How low can the lattice energy of rigid-ion Mn₂V₂O₇ be, over all crystal structures?

Ions are modelled as classical hard spheres with central point charges: Mn²⁺ of radius 0.85 Å, V⁵⁺ of radius 0.45 Å and O²⁻ of radius 1.4 Å. Two ions that don't overlap have the energy Z_i Z_j/r, with r in Å, so the unit is e²/(4πε₀ Å), about 14.4 eV. The radii only define a model, which needn't reproduce a real compound. Bound E₀, the infimum of the Ewald energy per formula unit over all periodic arrangements with the composition Mn₂V₂O₇, at any density and with any cell.

Bounds are rounded outwards (lower ones down, upper ones up). Gaps come from the printed bounds.

Onsager spreads each charge over its ion's surface. By Newton's theorem no pair energy changes, and the total with the self-energies Z²/(2R) is a nonnegative field energy. So E₀ ≥ −(8/0.85 + 50/0.45 + 28/1.4)/2 ≈ −(9.4118 + 111.1111 + 20)/2 ≥ −70.3. Shells of like sign may overlap, since that only lowers their repulsion. So the cations' shells can grow by δ if the anions' shrink by δ. The best δ solves 8/(0.85 + δ)² + 50/(0.45 + δ)² = 28/(1.4 − δ)², and δ = 0.63 gives E₀ ≥ −(8/1.48 + 50/1.08 + 28/0.77)/2 ≈ −(5.4054 + 46.2963 + 36.3636)/2 ≥ −44.1.

The contact distances are Mn–Mn 1.7, Mn–V 1.3, Mn–O 2.25, V–V 0.9, V–O 1.85, O–O 2.8, and the radius ratios are 0.61 and 0.32. Each structure type (or its antitype) below has its free parameters tuned within a range and is shrunk until ions touch. Only the nearest shells are listed.
type | O around Mn | O around V | touching, to 0.5% | volume (Å³) | E, at most
pyrochlore | 2 at 2.29, 6 at 2.72 | 6 at 1.98, 6 at 3.80 | O–O | 148 | −33.01
The first is Fd-3m (origin choice 1) with a = 10.57, Mn at (5/8, 5/8, 5/8), V at (1/8, 1/8, 1/8), O at (0.188, 0, 0) and (1/2, 1/2, 1/2).
The pyrochlore type lies 11.09 above the better smearing bound. No shells overlap in it, so all of that is field energy.

More generally, replace each pair energy by a smooth h_ij(r) that is no larger beyond contact. If the matrix of Fourier transforms ĥ_ij(k) is positive semidefinite, the sum of h over all pairs and self-pairs is a sum of squares over k, so E₀ ≥ −[2h_MnMn(0) + 2h_VV(0) + 7h_OO(0)]/2. A semidefinite program takes h_ij as a Gaussian-smoothed pair energy plus a polynomial in r² times a Gaussian, and interval arithmetic verifies it. Its dual is the relaxed optimum, a set of neighbour shells (uncertified, and counted only above 0.02 neighbours) that no crystal need have. Gaps are relative to the best lattice energy found.
method | O touching Mn | O touching V | h_MnMn(0), h_VV(0), h_OO(0) | lower bound | gap | seconds (per Gaussian width)
ionic radii | – | – | 4.706, 55.556, 2.857 | −70.3 | 113% | –
shifted radii | – | – | 2.703, 23.148, 5.195 | −44.1 | 34% | –
degree 3 | 2.59 | 7.59 | 2.0480, 16.1724, 5.3744 | −37.04 | 12% | 0.5
degree 7 | 2.6 | 6.92 | 2.104, 16.650, 4.962 | −36.13 | 9.5% | 1.1
degree 15 | 2.62 | 6.85 | 2.101, 16.632, 4.949 | −36.06 | 9.2% | 1.9
degree 23 | 2.62 | 6.85 | 2.1012, 16.6338, 4.9475 | −36.06 | 9.2% | 3.7
So −36.06 ≤ E₀ ≤ −33.01.

nearest shells | relaxed optimum | pyrochlore type
Mn around Mn | 3.77 at 4.18, 2.95 at 5.07 | 6 at 3.74, 12 at 6.47
V around Mn | 2.34 at 3.79, 0.11 at 5.97 | 6 at 3.74, 6 at 5.28
O around Mn | 2.62 at 2.25, 7.76 at 4.14 | 2 at 2.29, 6 at 2.72
V around V | 9.1 at 3.41, 4.42 at 4.18 | 6 at 3.74, 12 at 6.47
O around V | 6.85 at 1.85, 25.4 at 3.73 | 6 at 1.98, 6 at 3.80
O around O | 12.5 at 2.80, 12 at 4.24 | 6.86 at 2.80–2.81, 1.71 at 3.30
Without the hard cores between like charges, the bound falls to −39.43, and the optimum has O–O pairs at 2.06.